Proving Temple's hypothesis for ¹Σ⁺, ³Σ⁺ and ³Π in He₂H³⁺ (line with spacings R and 2R, R = 1.25 bohr)

Two electrons move in the continuum around fixed nuclei: H, He(1) and He(2) lie on a line in that order, with spacings R and 2R, where R = 1.25. In atomic units Ĥ = h₁ + h₂ + 1/r₁₂, with h = −∇²/2 − 1/r_H − 2/r_He(1) − 2/r_He(2). Energies omit the nuclear repulsion, 2/1.25 + 4/2.5 + 2/3.75 ≈ 3.733. The point group is C∞v, of whose rotations about the z axis only multiples of 45° are used to sort the states. In each of the sectors ¹Σ⁺ (totally symmetric), ³Σ⁺ and ³Π (transforming like x), the levels are E₀ ≤ E₁ ≤ …, with each multiplet counted once. How much repulsion must a bound on E₁ keep for Temple's inequality to bound E₀?

Bounds are rounded outwards (lower ones and ρ down, upper ones up). Gaps and widths come from the printed numbers, and the gaps are rounded up.

For a normalized ψ of K symmetrized correlated Gaussians, λ = ⟨Ĥ⟩ is an upper bound and r = (Ĥ − λ)ψ is the residual. If λ < ρ ≤ E₁, then (Ĥ − E₀)(Ĥ − ρ) ≥ 0, which gives Temple's E₀ ≥ λ − ‖r‖²/(ρ − λ). Even with half its kinetic energy, h is certified to stay above −6.3. So with T the electrons' kinetic energy and any s > 0, Ĥ + c ≥ (T + s)/2 for c = 12.6 + s/2. Dividing the product by Ĥ + c discounts the residual's short wavelengths, and gives the weighted bound E₀ ≥ λ − μ(ρ + c)/(ρ − λ) for a certified μ ≥ 2⟨r|(T + s)⁻¹|r⟩. Both norms are rounded up far enough to cover the rounding of λ.

The states of h below −0.661 are counted by the eigenvalues above 1 of its Birman–Schwinger kernel. Expanding that in 1950 Sturmians, with a bound on the rest, shows that eigenvalue number 26 is at most 0.975, so there are only 25: 9×σ + 5×π + 2×δ + φ. Gaussian orbitals |i⟩ approximate those, and 5×σ + 2×π more, marked °, allow for correlation. Bounds on their residuals prove h ≥ Σ eᵢ|i⟩⟨i| − 0.661(1 − P), where P projects on all 34. These are the main ones used below, with their radius about the centre of charge, their mean inverse distance from each kind of centre (which shows where they sit) and their e:

orbital | √⟨r²⟩ | ⟨1/r_H⟩ | ⟨1/r_He(1)⟩ | ⟨1/r_He(2)⟩ | e
1σ | 1.18 | 0.85 | 1.98 | 0.42 | −3.616
2σ | 1.86 | 0.30 | 0.46 | 1.95 | −3.072
3σ | 2.09 | 1.15 | 0.80 | 0.42 | −1.997
1π | 2.02 | 0.49 | 0.64 | 0.42 | −1.704
4σ | 2.3 | 0.46 | 0.74 | 0.52 | −1.545
2π | 2.6 | 0.40 | 0.44 | 0.52 | −1.310
7σ | 4.1 | 0.44 | 0.38 | 0.26 | −0.938
3π | 3.9 | 0.32 | 0.37 | 0.28 | −0.936
8σ | 4.5 | 0.26 | 0.35 | 0.29 | −0.818
5π | 4.9 | 0.24 | 0.26 | 0.28 | −0.734
11σ° | 3.1 | 0.81 | 0.90 | 0.41 | −0.405
7π° | 3.3 | 0.37 | 0.53 | 0.73 | −0.236
12σ° | 2.9 | 0.46 | 1.45 | 0.69 | −0.232
13σ° | 3.1 | 0.47 | 0.82 | 0.78 | −0.152

Without repulsion a configuration has its bare energy, the sum of its e. A state with an electron outside P is only known to lie above −3.616 − 0.661 = −4.277, a ceiling on every bound from these orbitals. Bazley's projection restores part of the repulsion: by Cauchy–Schwarz, 1/r₁₂ is at least the operator that is (Q r₁₂ Q)⁻¹ on a set Q of configurations and 0 elsewhere, so that replacement lowers every level. A bound is set either by an eigenvalue of the matrix inside Q or by something left outside. Q starts from the lowest two configurations. Each later step adds the lowest one outside if that holds the bound down, and otherwise the one that gains most at that step. The first few give a certificate: with their bare energies D on a diagonal and a rounded matrix M ≥ Q r₁₂ Q, completing squares in D + M⁻¹ − x leaves as many negative ones as there are eigenvalues below x. That is done with the exact M⁻¹ and shown rounded, without terms under 0.0005, and rounding M and x can leave it a little below the table's row for the same configurations. The conclusions use each table's last row, and not these short certificates. Each table also shows how far below λ the two bounds on E₀ fall with that ρ, rounded up.

¹Σ⁺ has 14·15/2 (σ⊗σ) + 7·8/2 (π⊗π) + 2·3/2 (δ⊗δ) + 1·2/2 (φ⊗φ) = 137 configurations. With K = 256 (22 s), λ = −6.337863, ‖r‖² = 0.122, s = 2, c = 13.6 and μ = 6.22×10⁻⁶.

added to Q | its bare energy | ρ set by | ρ | ρ − λ | Temple gap | weighted gap
nothing |  | 1σ 2σ | −6.688 | −0.350137 | no bound | no bound
(1σ)² | −3.616 − 3.616 = −7.232 | Q's matrix | −6.338 | −0.000137 | no bound | no bound
1σ 2σ | −3.616 − 3.072 = −6.688 | Q's matrix | −6.190 | 0.147863 | 0.826 | 0.000312
1σ 4σ | −3.616 − 1.545 = −5.161 | Q's matrix | −6.163 | 0.174863 | 0.698 | 0.000265
1σ 12σ° | −3.616 − 0.232 = −3.848 | Q's matrix | −6.158 | 0.179863 | 0.679 | 0.000258
1σ 8σ | −3.616 − 0.818 = −4.434 | Q's matrix | −6.150 | 0.187863 | 0.650 | 0.000247
1σ 13σ° | −3.616 − 0.152 = −3.768 | (2σ)² | −6.144 | 0.193863 | 0.630 | 0.000240
all 137 |  | Q's matrix | −6.085 | 0.252863 | 0.483 | 0.000185

In this order it takes two configurations to lift ρ above λ. For the first three, with x = −6.164:

rows of M | rows of M⁻¹, to four decimals | diagonal of D + M⁻¹ − x
1.119  −0.286  −0.298 | 0.9613  0.1217  0.1374 | −0.1067
−0.286  2.525  −0.235 | 0.1217  0.4153  0.0584 | −0.1087
−0.298  −0.235  2.293 | 0.1374  0.0584  0.4599 | 1.4629

The quadratic form is about 1.463(v₃ + 0.094v₁ + 0.040v₂)² − 0.120(v₁ − 0.972v₂)² + 0.0019v₂². Outside Q nothing is below (2σ)² at −6.144, so E₁ ≥ −6.164, against the table's −6.163.

³Σ⁺ has 14·13/2 (σ⊗σ) + 7·6/2 (π⊗π) + 2·1/2 (δ⊗δ) = 113 configurations. With K = 256 (23 s), λ = −6.2871034, ‖r‖² = 0.0869, s = 2, c = 13.6 and μ = 1.61×10⁻⁶.

added to Q | its bare energy | ρ set by | ρ | ρ − λ | Temple gap | weighted gap
nothing |  | 1σ 3σ | −5.613 | 0.6741034 | 0.129 | 0.0000191
1σ 2σ | −3.616 − 3.072 = −6.688 | 1σ 3σ | −5.613 | 0.6741034 | 0.129 | 0.0000191
1σ 3σ | −3.616 − 1.997 = −5.613 | 1σ 4σ | −5.161 | 1.1261034 | 0.0772 | 0.0000121
1σ 4σ | −3.616 − 1.545 = −5.161 | Q's matrix | −5.082 | 1.2051034 | 0.0722 | 0.0000114
1σ 7σ | −3.616 − 0.938 = −4.554 | Q's matrix | −5.075 | 1.2121034 | 0.0717 | 0.0000114
1σ 11σ° | −3.616 − 0.405 = −4.021 | 2σ 3σ | −5.069 | 1.2181034 | 0.0714 | 0.0000113
2σ 3σ | −3.072 − 1.997 = −5.069 | Q's matrix | −5.066 | 1.2211034 | 0.0712 | 0.0000113
all 113 |  | Q's matrix | −5.039 | 1.2481034 | 0.0697 | 0.0000111

Dropping the repulsion already gives ρ > λ. For the first three, with x = −5.083:

rows of M | rows of M⁻¹, to four decimals | diagonal of D + M⁻¹ − x
2.672  −0.129  −0.182 | 0.3774  0.0252  0.0288 | −1.2276
−0.129  1.893  0.032 | 0.0252  0.5301  −0.0053 | 0.0001
−0.182  0.032  2.356 | 0.0288  −0.0053  0.4267 | 0.3487

The quadratic form is about −1.228(v₁ − 0.021v₂ − 0.023v₃)² + 0.349(v₃ − 0.013v₂)² + 0.0005v₂². Outside Q nothing is below 2σ 3σ at −5.069, so E₁ ≥ −5.083, against the table's −5.082.

³Π has 14·7 (σ⊗π) + 7·2 (π⊗δ) + 2·1 (δ⊗φ) = 114 configurations. With K = 256 (32 s), λ = −4.815861, ‖r‖² = 0.0834, s = 5, c = 15.1 and μ = 2.23×10⁻⁵. This ψ also reaches ³Φ, which Bazley's bound puts above −4.277.

added to Q | its bare energy | ρ set by | ρ | ρ − λ | Temple gap | weighted gap
nothing |  | 1σ 2π | −4.926 | −0.110139 | no bound | no bound
1σ 1π | −3.616 − 1.704 = −5.320 | Q's matrix | −4.855 | −0.039139 | no bound | no bound
1σ 2π | −3.616 − 1.310 = −4.926 | 2σ 1π | −4.776 | 0.039861 | 2.10 | 0.005776
2σ 1π | −3.072 − 1.704 = −4.776 | Q's matrix | −4.556 | 0.259861 | 0.321 | 0.000905
1σ 5π | −3.616 − 0.734 = −4.350 | 1σ 3π | −4.552 | 0.263861 | 0.317 | 0.000892
1σ 3π | −3.616 − 0.936 = −4.552 | Q's matrix | −4.550 | 0.265861 | 0.314 | 0.000885
1σ 7π° | −3.616 − 0.236 = −3.852 | Q's matrix | −4.546 | 0.269861 | 0.310 | 0.000873
all 114 |  | Q's matrix | −4.535 | 0.280861 | 0.297 | 0.000839

In this order it takes two configurations to lift ρ above λ. For the first three, with x = −4.558:

rows of M | rows of M⁻¹, to four decimals | diagonal of D + M⁻¹ − x
2.16  −0.35  −0.10 | 0.4734  0.0590  0.0192 | −0.2886
−0.35  2.84  −0.10 | 0.0590  0.3599  0.0151 | −0.0081
−0.10  −0.10  2.78 | 0.0192  0.0151  0.3609 | 0.1429

The quadratic form is about −0.289(v₁ − 0.205v₂ − 0.066v₃)² + 0.144(v₃ + 0.132v₂)² + 0.0015v₂². Outside Q nothing is below 1σ 3π at −4.552, so E₁ ≥ −4.558, against the table's −4.556.

Below, E₀ is enclosed by λ and the smallest gap. Separate Ritz calculations bound E₁ from above. The width of E₀'s enclosure is given relative to the ionization energy (the ion's ground energy, from a separate trial function, less this level's upper bound: −3.613 + 6.337 = 2.724 for ¹Σ⁺, −3.613 + 6.287 = 2.674 for ³Σ⁺, −3.613 + 4.815 = 1.202 for ³Π).

sector | leading configurations of E₀ → E₁ (uncertified) | E₀ | width | E₁ | E₁ − E₀
¹Σ⁺ | 1σ 2σ (68%) → (1σ)² (66%) | [−6.338048, −6.337863] | 0.0068% | [−6.085, −6.020] | [0.252, 0.319]
³Σ⁺ | 1σ 2σ (over 99%) → 1σ 3σ (95%) | [−6.2871145, −6.2871034] | 0.00042% | [−5.039, −5.021] | [1.248, 1.267]
³Π | 1σ 1π (91%) → 1σ 2π (87%) | [−4.816700, −4.815861] | 0.070% | [−4.535, −4.517] | [0.280, 0.300]

The second Ritz value of ψ's Gaussians, −5.009 in ³Σ⁺, is above E₁ and would be a false ρ. The lowest triplet is ³Σ⁺, as the same methods give ³Π ≥ −4.816700, ³Δ ≥ −4.327 and at least −4.277 in every other sector.